Exactly solvable pieces for the SU(4) Heisenberg model on a modulated body-centred cubic lattice, J = (1, 2/3, 1, 1/2)

SU(4) spins, each with four colours, sit on an infinite body-centred cubic lattice with a periodic pattern of couplings. Its 3D cell has four sites (A, B1, B2, C), and B1(0,−1,0) is B1 shifted by (0,−1,0) cells. Each cell's 16 bonds form four symmetry classes:
class 1, J₁ = 1: A–B1, A–B1(0,−1,0), A–B2, A–B2(0,0,1) (making sheets)
class 2, J₂ = 2/3: B1–C, B1–C(0,0,1), B2–C, B2–C(0,−1,0) (making sheets)
class 3, J₃ = 1: B1–C(1,0,0), B1–C(1,0,1), B2–C(−1,0,0), B2–C(−1,−1,0) (making sheets)
class 4, J₄ = 1/2: A–B1(−1,0,0), A–B1(−1,−1,0), A–B2(1,0,0), A–B2(1,0,1) (making sheets)
H = Σ J Pᵢⱼ counts each bond once, and Pᵢⱼ swaps two sites' colours. Bound the ground-state energy per site, e.

Decimal bounds are rounded outwards (lower ones down, upper ones up). Gaps and percentages come from the printed numbers.

Let pₖ be the mean of ⟨P⟩ over class k. The classes have 1, 1, 1 and 1 bonds per site, so e = p₁ + (2/3)p₂ + p₃ + (1/2)p₄. An operator inequality on a small piece, averaged over its symmetry copies, constrains p₁, p₂, p₃ and p₄ in any state. Minimizing e under such constraints gives a lower bound. A piece's sites are numbered as listed. The sum C of all swaps within a set equals Σ (column − row) over the boxes of its Young diagram, which has at most four rows, and subsets' diagrams combine by the Littlewood–Richardson rule. Diagrams are given by row lengths, in the order of the C terms.

Single bonds allow −1 ≤ p₁, p₂, p₃, p₄ ≤ 1, so e ≥ −19/6, with the optimum p = (−1, −1, −1, −1).

Stars.
(a) On the six-arm star {B1, A, C, A(0,1,0), C(1,0,0), C(0,0,1), C(1,0,1)}, P₁₂+P₁₃+P₁₄+P₁₅+P₁₆+P₁₇ = C(1…7) − C(2…7) has minimum −3, at [2³,1] [2³] (C = −6, −3), [3,2,1,1] [3,2,1] (C = −3, 0) and [4,1³] [4,1,1] (C = 0, 3), and next −2. Its bonds 1–2, 1–4 (class 1), 1–3, 1–6 (class 2) and 1–5, 1–7 (class 3) give 2p₁ + 2p₂ + 2p₃ ≥ −3, which the last optimum's −6 violates.
(b) The six-arm star {B1, A, A(1,0,0), A(0,1,0), C(1,0,0), A(1,1,0), C(1,0,1)} has the levels of (a). Its bonds 1–2, 1–4 (class 1), 1–5, 1–7 (class 3) and 1–3, 1–6 (class 4) give 2p₁ + 2p₃ + 2p₄ ≥ −3, which the last optimum's −6 violates.
(c) On the eight-arm star {A, B1, B2, B1(−1,0,0), B1(0,−1,0), B2(1,0,0), B2(0,0,1), B1(−1,−1,0), B2(1,0,1)}, P₁₂+P₁₃+P₁₄+P₁₅+P₁₆+P₁₇+P₁₈+P₁₉ = C(1…9) − C(2…9) has minimum −3, at [3,3,2,1] [3,3,2] (C = −3, 0), [4,2,2,1] [4,2,2] (C = −1, 2), [4,3,1,1] [4,3,1] (C = 1, 4) and others, and next −2. Its bonds 1–2, 1–3, 1–5, 1–7 (class 1) and 1–4, 1–6, 1–8, 1–9 (class 4) give 4p₁ + 4p₄ ≥ −3, which the last optimum's −8 violates.
(d) The eight-arm star {C, B1, B2, B1(−1,0,0), B1(0,0,−1), B2(1,0,0), B2(0,1,0), B1(−1,0,−1), B2(1,1,0)} has the levels of (c). Its bonds 1–2, 1–3, 1–5, 1–7 (class 2) and 1–4, 1–6, 1–8, 1–9 (class 3) give 4p₂ + 4p₃ ≥ −3, which the last optimum's −8 violates.
By (a), (b), (c) and (d), e = (1/4)(2p₁ + 2p₂ + 2p₃) + (1/6)(2p₁ + 2p₃ + 2p₄) + (1/24)(4p₁ + 4p₄) + (1/24)(4p₂ + 4p₃) ≥ −3/4 − 1/2 − 1/8 − 1/8 = −3/2, now at p = (−3/4, 0, −3/4, 0).

Complete multipartite pieces.
(e) On the complete bipartite graph of 2 + 4 sites {A, C, B1, B2, B1(−1,0,0), B2(1,0,0)}, P₁₃+P₁₄+P₁₅+P₁₆+P₂₃+P₂₄+P₂₅+P₂₆ = C(1…6) − C(3…6) − C(1,2) has minimum −4, at [2,2,1,1] [2,2] [1,1] (C = −5, 0, −1), [3,1³] [3,1] [1,1] (C = −3, 2, −1), [2,2,1,1] [2,1,1] [2] (C = −5, −2, 1) and others, and next −3. Its bonds 1–3, 1–4 (class 1), 2–3, 2–4 (class 2), 2–5, 2–6 (class 3) and 1–5, 1–6 (class 4) give 2p₁ + 2p₂ + 2p₃ + 2p₄ ≥ −4, which the last optimum's −3 satisfies.
They gain nothing, as p = (−3/4, 0, −3/4, 0) still satisfies all 9 inequalities kept for these pieces. The others aren't listed here.

Trial states give upper bounds.
A group of n sites, antisymmetrized in n colours, has P = −1 inside. Between groups of n and m sites with s colours in common, ⟨P⟩ = s/(nm).
Colour {A, B1, A(0,1,0)} with 1,2,3, {B2} with 4, {C, B2(1,0,0), C(0,−1,0)} with 1,2,3 and {B1(0,0,1)} with 4, and repeat by (1,1,0), (1,0,1) and (1,−1,0). Then p₁ = (2 × (−1) + 4 × 0 + 2 × 1/3)/8 = −1/6, p₂ = (4 × 0 + 4 × 1/3)/8 = 1/6, p₃ = (2 × (−1) + 4 × 0 + 2 × 1/3)/8 = −1/6 and p₄ = (4 × 0 + 4 × 1/3)/8 = 1/6, so e ≤ −5/36 < −0.1388.
Colour {A, B1(0,−1,0), B2(0,0,1), C(0,−1,1)} with 1,2,3,4 and {B1, A(1,0,0), C(0,0,1), B2(1,0,1)} with 1,2,3,4, and repeat by (1,1,0), (1,0,1) and (1,−1,0). Then p₁ = (3 × (−1) + 5 × 1/4)/8 = −7/32, p₂ = (3 × (−1) + 5 × 1/4)/8 = −7/32, p₃ = (−1 + 7 × 1/4)/8 = 3/32 and p₄ = (−1 + 7 × 1/4)/8 = 3/32, so e ≤ −43/192 < −0.2239.
Random colours have e = 19/24, and the second state gains 65/64 on that.

Each row keeps the pieces above it, except in the last column. Gaps run from the exact fractions above to the −43/192 of the second state, relative to that gain.
pieces added | inequalities kept for these pieces (the strongest for each left side) | e ≥ | gap | e ≥ from these and single bonds
single bonds | 8 | −3.1667 | 290% | −3.1667
stars | 43 | −1.5000 | 126% | −1.5000
complete multipartite pieces | 9 | −1.5000 | 126% | −2.0000
The last column also rests on:
  4p₂ + 4p₃ ≥ −4, from equal weights on the complete bipartite graph of 2 + 4 sites {C, C(1,0,0), B1, B1(0,0,−1), B2(1,0,0), B2(1,1,0)}
  for complete multipartite pieces, e = (1/2)p₁ + (1/3)p₃ + (1/4)(2p₁ + 2p₂ + 2p₃ + 2p₄) + (1/24)(4p₂ + 4p₃) ≥ −1/2 − 1/3 − 1 − 1/6 = −2
Of the inequalities kept in all rows together, 46 aren't printed above, as no bound in the table needs them.

So −1.5000 ≤ e ≤ −0.2239. The second state leaves slack 37/16 in (a), 47/16 in (b), 5/2 in (c) and 5/2 in (d). Multiplied by 1/4, 1/6, 1/24 and 1/24, that is 45%, 38%, 8% and 8% of the gap of 245/192 (99% in all, owing to rounding).

With unweighted pieces alone, the bound depends on the number of colours as follows:
colours | inequalities that decide | e ≥
2 | 2p₁ + 2p₂ + 2p₃ ≥ −1 (six-arm star); 2p₁ + 2p₃ + 2p₄ ≥ −1 (six-arm star); 4p₁ + 4p₄ ≥ −1 (eight-arm star); 4p₂ + 4p₃ ≥ −1 (eight-arm star) | −1/2
3 | 2p₁ + 2p₂ + 2p₃ ≥ −2 (six-arm star); 2p₁ + 2p₃ + 2p₄ ≥ −2 (six-arm star); 4p₁ + 4p₄ ≥ −2 (eight-arm star); 4p₂ + 4p₃ ≥ −2 (eight-arm star) | −1
4 | 2p₁ + 2p₂ + 2p₃ ≥ −3 (six-arm star); 2p₁ + 2p₃ + 2p₄ ≥ −3 (six-arm star); 4p₁ + 4p₄ ≥ −3 (eight-arm star); 4p₂ + 4p₃ ≥ −3 (eight-arm star) | −3/2
5 | 2p₁ + 2p₂ + 2p₃ ≥ −4 (six-arm star); 2p₁ + 2p₃ + 2p₄ ≥ −4 (six-arm star); 4p₁ + 4p₄ ≥ −4 (eight-arm star); 4p₂ + 4p₃ ≥ −4 (eight-arm star) | −2
6 | p₁ ≥ −1 (bond); p₃ ≥ −1 (bond); 4p₁ + 4p₄ ≥ −5 (eight-arm star); 4p₂ + 4p₃ ≥ −5 (eight-arm star) | −55/24
8 | p₁ ≥ −1 (bond); p₃ ≥ −1 (bond); 4p₁ + 4p₄ ≥ −7 (eight-arm star); 4p₂ + 4p₃ ≥ −7 (eight-arm star) | −23/8